Ising model on the pyrochlore lattice, with J₁, J₂, J₃′, W and h

The infinite pyrochlore lattice has sites (0,0,0), (1,1,0), (1,0,1), (0,1,1), repeated with periods (2,2,0), (2,0,2) and (0,2,2), with metric R² = x² + y² + z². Each site has a spin σ = ±1, and H = Σ J σᵢσⱼ + Σ W σᵢσⱼσₖ − Σ h σᵢ, counting each pair once, with couplings labelled by symmetry class. W acts on every image of the straight row (0,0,0), (1,1,0), (2,2,0) (3 per site).

class | R² | example | pairs per site
1 | 2 | (0,0,0) to (1,1,0) | 3
2 | 6 | (0,0,0) to (2,−1,1) | 6
3′ | 8 | (0,0,0) to (2,2,0), a site at its midpoint | 3

Bound the ground-state energy per site, E₀, for (J₁, J₂, J₃′, W, h) = (3, 1, 3, −1, 7), (12, −4, 1, −1, 4), (5, 2, 1, 1, 25), (10, −5, −5, 1, 4) and (−8, 3, 3, 1, 24).

With spatial averages M = ⟨σ⟩, C = ⟨σᵢσⱼ⟩ and T = ⟨σᵢσⱼσₖ⟩, the energy per site is E = 3J₁C₁ + 6J₂C₂ + 3J₃′C₃′ + 3WT − hM. An inequality that holds in every state of a small cluster can be averaged over all the cluster's symmetry images. That makes it a linear constraint on these moments in any configuration, periodic or not. Below, a, b, c, … are the values on a cluster's sites, in order, and brackets give the classes of their pairs. Each step adds a constraint that the last optimum violates, and minimizes E again. The steps were picked from a wider search, with the final certificate known.

For (3, 1, 3, −1, 7), E = −7M + 9C₁ + 6C₂ + 9C₃′ − 3T. Term by term, E ≥ −34 at the moments (M, C₁, C₂, C₃′, T) = (1, −1, −1, −1, 1).
On the pair a (0,0,0), b (2,2,0) [in class 3′], L₁ = ⟨(1−a)(1−b)⟩ = 1 − 2M + C₃′ ≥ 0. It was −2 at the last optimum; now linear programming gives E ≥ −27 at (0, −1, −1, −1, 1).
On the right triangle a (0,0,0), b (2,2,0), c (1,0,1) [ac in class 1; bc in 2; ab in 3′], ⟨(a+b+c)²⟩ = 3 + 2C₁ + 2C₂ + 2C₃′ ≥ 1, as the sum is odd, so L₂ = 1 + C₁ + C₂ + C₃′ ≥ 0. It was −2; now E ≥ −16 at (1, −1, −1, 1, 1).
On (0,0,0), (2,−1,1) [in class 2], L₃ = ⟨(1−a)(1−b)⟩ = 1 − 2M + C₂ ≥ 0. It was −2; now E ≥ −31/2 at (1/2, −1, 0, 0, 1).
On (0,0,0), (1,1,0), (1,0,1) [all pairs in class 1], (a+b+c)² ≥ 1 gives L₄ = 1 + 3C₁ ≥ 0. It was −2; now E ≥ −40/3 at (1/3, −1/3, −1/3, −1/3, 1).
On (0,0,0), (1,1,0), (2,2,0) [ab, bc in 1; ac in 3′; abc in T], L₅ = ⟨(1−a)(1−b)(1−c)⟩ = 1 − 3M + 2C₁ + C₃′ − T ≥ 0. It was −2; now E ≥ −21/2 at (0, 1/2, −1/2, −1, 1).
On (2,2,0), (1,0,1), (3,1,2) [all pairs in class 2], (a+b+c)² ≥ 1 gives L₆ = 1 + 3C₂ ≥ 0. It was −1/2; now E ≥ −92/9 at (−1/9, 1/3, −1/3, −1, 1).
On the sites of L₅, L₇ = ⟨(1+a)(1−b)(1+c)⟩ = 1 + M − 2C₁ + C₃′ − T ≥ 0. It was −16/9; now E ≥ −82/9 at (1/9, 1/9, −1/3, −7/9, 1/9).
On the rectangle a (2,1,−1), b (0,0,0), c (2,2,0), d (0,1,1) [ac, bd in 1; ab, cd in 2; ad, bc in 3′], ⟨(a+b+c+d−1)²⟩ = 5 − 8M + 4C₁ + 4C₂ + 4C₃′ ≥ 1, so L₈ = 1 − 2M + C₁ + C₂ + C₃′ ≥ 0. It was −2/9; now E ≥ −9 at (0, 0, −1/3, −2/3, 1/3).
The certificate is E + 9 = (11/2)L₂ + (9/4)L₅ + (3/4)L₇ + (1/2)L₈, in which no term is negative. From above, a search of periodic cells suggests σ = −1 only at (0,0,0), (1,1,0), (−2,2,0), (−1,3,0), (1,0,1), (0,1,1), (3,2,1), (2,3,1), (0,−2,2), (−2,0,2), (3,1,2), (1,3,2), (0,−1,3), (−1,0,3), (2,1,3), (1,2,3), with periods (4,4,0), (4,0,4), (0,4,4) (32-site cell). Per cell 48 of 96, 96 of 192 and 96 of 96 pairs are antiparallel, and the moments are (0, 0, 0, −1, 0), so E₀ = −9.
Relative to the ordering energy (a uniformly random configuration’s energy minus this one’s), 9, the gap went 278%, 200%, 78%, 72%, 48%, 17%, 14%, 1.2%, 0, and dropping one constraint reopens it to 41% (L₂), 33% (L₅), 14% (L₇) or 1.2% (L₈). The simpler choice of σ = −1 only at (0,0,0), (1,1,0), (0,4,0), (0,1,1), (3,2,1), (2,3,1), (1,3,2), (1,2,3), with periods (2,0,2), (2,4,−2), (−2,4,2) (16-site cell) has moments (0, −1/6, 1/6, −2/3, 0), so the certificate's nonzero terms are L₂ = 1/3, L₇ = 2/3 and L₈ = 1/3, and it lies (11/2)·(1/3) + (3/4)·(2/3) + (1/2)·(1/3) = 5/2 above the lower bound.

For (12, −4, 1, −1, 4), E = −4M + 36C₁ − 24C₂ + 3C₃′ − 3T. With L₁ to L₈, E ≥ −116/3 at (−1/3, −1/3, 1, −1, 1/3).
On (0,0,0), (1,1,0), (2,−1,1) [ab in 1; ac, bc in 2], (a+b−c)² ≥ 1 gives L₉ = 1 + C₁ − 2C₂ ≥ 0. It was −4/3; now E ≥ −68/3 at (−1/3, −1/3, 1/3, −1, 1/3).
On (0,0,0), (1,1,0), (2,2,0) [ab, bc in 1; ac in 3′], (a+b+c)² ≥ 1 gives L₁₀ = 1 + 2C₁ + C₃′ ≥ 0. It was −2/3, but (−1/3, −1/3, 1/3, −1/3, 1) still reaches −68/3.
On the regular tetrahedron a (0,0,0), b (1,1,0), c (1,0,1), d (0,1,1) [all pairs in class 1], ⟨(a+b+c+d+1)²⟩ = 5 + 8M + 12C₁ ≥ 1, so L₁₁ = 1 + 2M + 3C₁ ≥ 0. It was −2/3; now E ≥ −21 at (0, −1/3, 1/3, −1/3, 0).
The certificate is E + 21 = (7/2)L₄ + 3L₅ + 12L₉ + (5/2)L₁₁. Take σ = −1 only where 2x + y ≡ 0, 3 mod 4 (8-site cell). Per cell 16 of 24, 16 of 48 and 16 of 24 pairs are antiparallel, which matches the optimum, so E₀ = −21.
Relative to the ordering energy, 21, the gap went 84%, 7.9%, 7.9%, 0, and dropping one constraint reopens it to 18% (L₄), 21% (L₅), 76% (L₉) or 7.9% (L₁₁). For general couplings the multipliers are (2J₁ + 2J₂ − 4J₃′ + 9W + h)/2 on L₄, −3W on L₅, −3J₂ on L₉, 3J₃′ + 3W on L₁₀ and (−9W − h)/2 on L₁₁. Varying h alone, the proof holds for −3 ≤ h ≤ 9.

For (5, 2, 1, 1, 25), E = −25M + 15C₁ + 12C₂ + 3C₃′ + 3T. With L₁ to L₁₁, E ≥ −176/9 at (5/9, −1/3, 1/9, 1/3, −1).
On a (2,1,−1), b (0,0,0), c (1,1,0), d (2,2,0), e (1,0,1), add these lines, whose means follow the arrows:
  −3(b + c + d) − 4(a + e) → −17M
  2(ac + ad + be + ce) + bc + cd → 10C₁
  2(ab + ae + de) → 6C₂
  bd → C₃′
  bcd → T
Over 2⁵ states the least sum is −7, so L₁₂ = 7 − 17M + 10C₁ + 6C₂ + C₃′ + T ≥ 0. It was −52/9; now E ≥ −604/45 at (1/45, −1/3, −1/3, −13/45, −1).
On the octahedron a (2,1,−1), b (1,2,−1), c (0,0,0), d (2,2,0), e (1,0,1), f (0,1,1) [ab, ad, bd, ce, cf, ef in 1; ac, ae, bc, bf, de, df in 2; af, be, cd in 3′], ⟨(a+b+c+d+e+f−1)²⟩ = 7 − 12M + 12C₁ + 12C₂ + 6C₃′ ≥ 1, so L₁₃ = 1 − 2M + 2C₁ + 2C₂ + C₃′ ≥ 0. It was −2/3; now E ≥ −77/6 at (1/3, 1/6, −1/3, 0, −1).
On (0,0,0), (1,1,0), (2,2,0) [ac in class 3′; abc in T], ⟨(1−a)(1−b)(1+c) + (1+a)(1−b)(1−c)⟩ = 2 − 2M − 2C₃′ + 2T, so L₁₄ = 1 − M − C₃′ + T ≥ 0. It was −1/3; now E ≥ −62/5 at (2/5, 1/5, −1/5, −1/5, −4/5).
On the sites of L₅, L₁₅ = ⟨(1−a)(1+b)(1−c)⟩ = 1 − M − 2C₁ + C₃′ + T ≥ 0. It was −4/5; now E ≥ −12 at (1/3, 1/9, −1/3, 1/9, −5/9).
The certificate is E + 12 = L₁₂ + 3L₁₃ + (3/2)L₁₄ + (1/2)L₁₅. Take σ = −1 only where z ≡ 0 mod 3 (12-site cell). Per cell 16 of 36, 48 of 72 and 16 of 36 pairs are antiparallel, which matches the optimum, so E₀ = −12.
Relative to the ordering energy, 12, the gap went 63%, 12%, 6.9%, 3.3%, 0, and dropping one constraint reopens it to 17% (L₁₂), 12% (L₁₃), 5.1% (L₁₄) or 3.3% (L₁₅). For general couplings the multipliers are (24J₂ + h − 10J₁ − 10J₃′ − 13W)/6 on L₃, (2J₁ − 12J₂ + 2J₃′ − W + h)/12 on L₁₂, (J₁ + 12J₂ + J₃′ + 4W − h)/3 on L₁₃, (J₁ + 12J₂ − 8J₃′ + 13W − h)/6 on L₁₄ and (14J₃′ + 11W + h − 4J₁ − 12J₂)/12 on L₁₅. Varying h alone, the proof holds for 25 ≤ h ≤ 34.

For (10, −5, −5, 1, 4), E = −4M + 30C₁ − 30C₂ − 15C₃′ + 3T. With L₁ to L₁₅, E ≥ −106/3 at (1/3, −1/3, 1/3, 1, 1/3).
On the sites of L₂, (a−b+c)² ≥ 1 gives L₁₆ = 1 + C₁ − C₂ − C₃′ ≥ 0. It was −2/3; now E ≥ −82/3 at (1/3, −1/3, 1/3, 1/3, −1/3).
On the sites of L₁₁, ⟨(a+b+c+d−1)²⟩ = 5 − 8M + 12C₁ ≥ 1, so L₁₇ = 1 − 2M + 3C₁ ≥ 0. It was −2/3; now E ≥ −27 at (0, −1/3, 1/3, 1/3, −2/3).
On a (2,1,−1), b (0,0,0), c (2,2,0), d (1,0,1), e (0,1,1) [ac, bd, be, de in 1; ab, ad, cd, ce in 2; ae, bc in 3′], ⟨(b+d+e−a−c)²⟩ = 5 + 8C₁ − 8C₂ − 4C₃′ ≥ 1, so L₁₈ = 1 + 2C₁ − 2C₂ − C₃′ ≥ 0. It was −2/3; now E ≥ −94/5 at (1/5, −1/5, 2/5, −1/5, −1).
On a (2,1,−1), b (0,0,0), c (1,1,0), d (2,2,0), e (1,0,1), f (0,1,1), add:
  2(be + ef) + ad + bf → 6C₁
  −(ab + df) − 2(ae + de) → −6C₂
  −(af + bd) → −2C₃′
  acf + bcd → 2T
Over 2⁶ states the least sum is −4, so L₁₉ = 2 + 3C₁ − 3C₂ − C₃′ + T ≥ 0. It was −3/5; now E ≥ −37/2 at (1/2, 0, 1/2, 0, −1/2).
The certificate is E + 37/2 = (11/8)L₁₄ + (9/8)L₁₅ + (3/4)L₁₇ + (57/4)L₁₈ + (1/2)L₁₉. Take σ = −1 only at (0,0,0), (3,2,1), (1,3,2), (2,1,3), with periods (4,0,0), (0,4,0), (0,0,4) (16-site cell). Per cell 24 of 48, 24 of 96 and 24 of 48 pairs are antiparallel, which matches the optimum, so E₀ = −37/2.
Relative to the ordering energy, 37/2, the gap went 91%, 48%, 46%, 1.6%, 0, and dropping one constraint reopens it to 10% (L₁₄), 32% (L₁₈) or 1.6% (L₁₉). Dropping just L₁₅ or L₁₇ costs nothing. As C₂ = 1/2 + (5/24)L₁₄ − (3/8)L₁₅ + (1/12)L₁₇ − (3/4)L₁₈ + (1/6)L₁₉, any configuration within ε of E₀ has 1/2 − (1/3)ε ≤ C₂ ≤ 1/2 + (1/3)ε.

For (−8, 3, 3, 1, 24), E = −24M − 24C₁ + 18C₂ + 9C₃′ + 3T. With L₁ to L₁₉, E ≥ −28 at (1/3, 1, −1/3, 1, 1/3).
On (−1,−1,0), (0,0,0), (1,0,1) [ab, bc in 1; ac in 2], (a−b+c)² ≥ 1 gives L₂₀ = 1 − 2C₁ + C₂ ≥ 0. It was −4/3; now E ≥ −24 at (1/3, 1/3, −1/3, −1/3, 1/3).
On a (4,0,0), b (1,1,0), c (2,2,0), d (1,0,1), e (3,1,2) [bc, bd in 1; ae, cd, ce, de in 2; ac, be in a further class 3, with R² = 8; ab, ad in a further class 4, with R² = 10], ⟨(a−b+2c+d+2e−2)²⟩ = 15 − 20M − 6C₁ + 20C₂ ≥ 1, so L₂₁ = 7 − 10M − 3C₁ + 10C₂ ≥ 0. It was −2/3; now E ≥ −162/7 at (3/7, 3/7, −1/7, −1/7, 3/7).
On a (2,1,−1), b (1,2,−1), c (0,0,0), d (1,1,0), e (2,2,0), f (1,0,1), g (0,1,1) [ab, ad, ae, bd, be, cd, cf, cg, de, df, dg, fg in 1; ac, af, bc, bg, ef, eg in 2; ag, bf, ce in 3′], ⟨(a+b+c−2d+e+f+g−1)²⟩ = 11 − 8M − 12C₁ + 12C₂ + 6C₃′ ≥ 1, so L₂₂ = 5 − 4M − 6C₁ + 6C₂ + 3C₃′ ≥ 0. It was −4/7; now E ≥ −45/2 at (1/2, 1/2, 0, 0, 1/2).
The certificate is E + 45/2 = (21/8)L₁ + (45/8)L₃ + 3L₁₅ + (45/8)L₂₀ + (9/8)L₂₂. Take σ = −1 only at (0,0,0), (1,1,0), (1,0,1), (0,1,1), with periods (4,0,0), (0,4,0), (0,0,4) (16-site cell). Per cell 12 of 48, 48 of 96 and 24 of 48 pairs are antiparallel, which matches the optimum, so E₀ = −45/2.
Relative to the ordering energy, 45/2, the gap went 24%, 6.7%, 2.9%, 0, and dropping one constraint reopens it to 2.1% (L₃), 13% (L₁₅), 6.7% (L₂₀) or 2.9% (L₂₂). Dropping just L₁ costs nothing. For general couplings the multipliers are (6J₃′ + 3h − 9J₁ − 36J₂ − 33W)/8 on L₁, (3J₁ + 12J₂ − 18J₃′ + 15W + 3h)/8 on L₃, 3W on L₁₅, (3h − 21J₁ − 36J₂ − 18J₃′ − 33W)/8 on L₂₀ and (3J₁ + 12J₂ + 6J₃′ + 3W − h)/8 on L₂₂. Varying h alone, the proof holds for 17 ≤ h ≤ 33. Above 33 the structure is beaten by σ = +1 everywhere, with moments (1, 1, 1, 1, 1).

The searches whose results were kept took 2 s.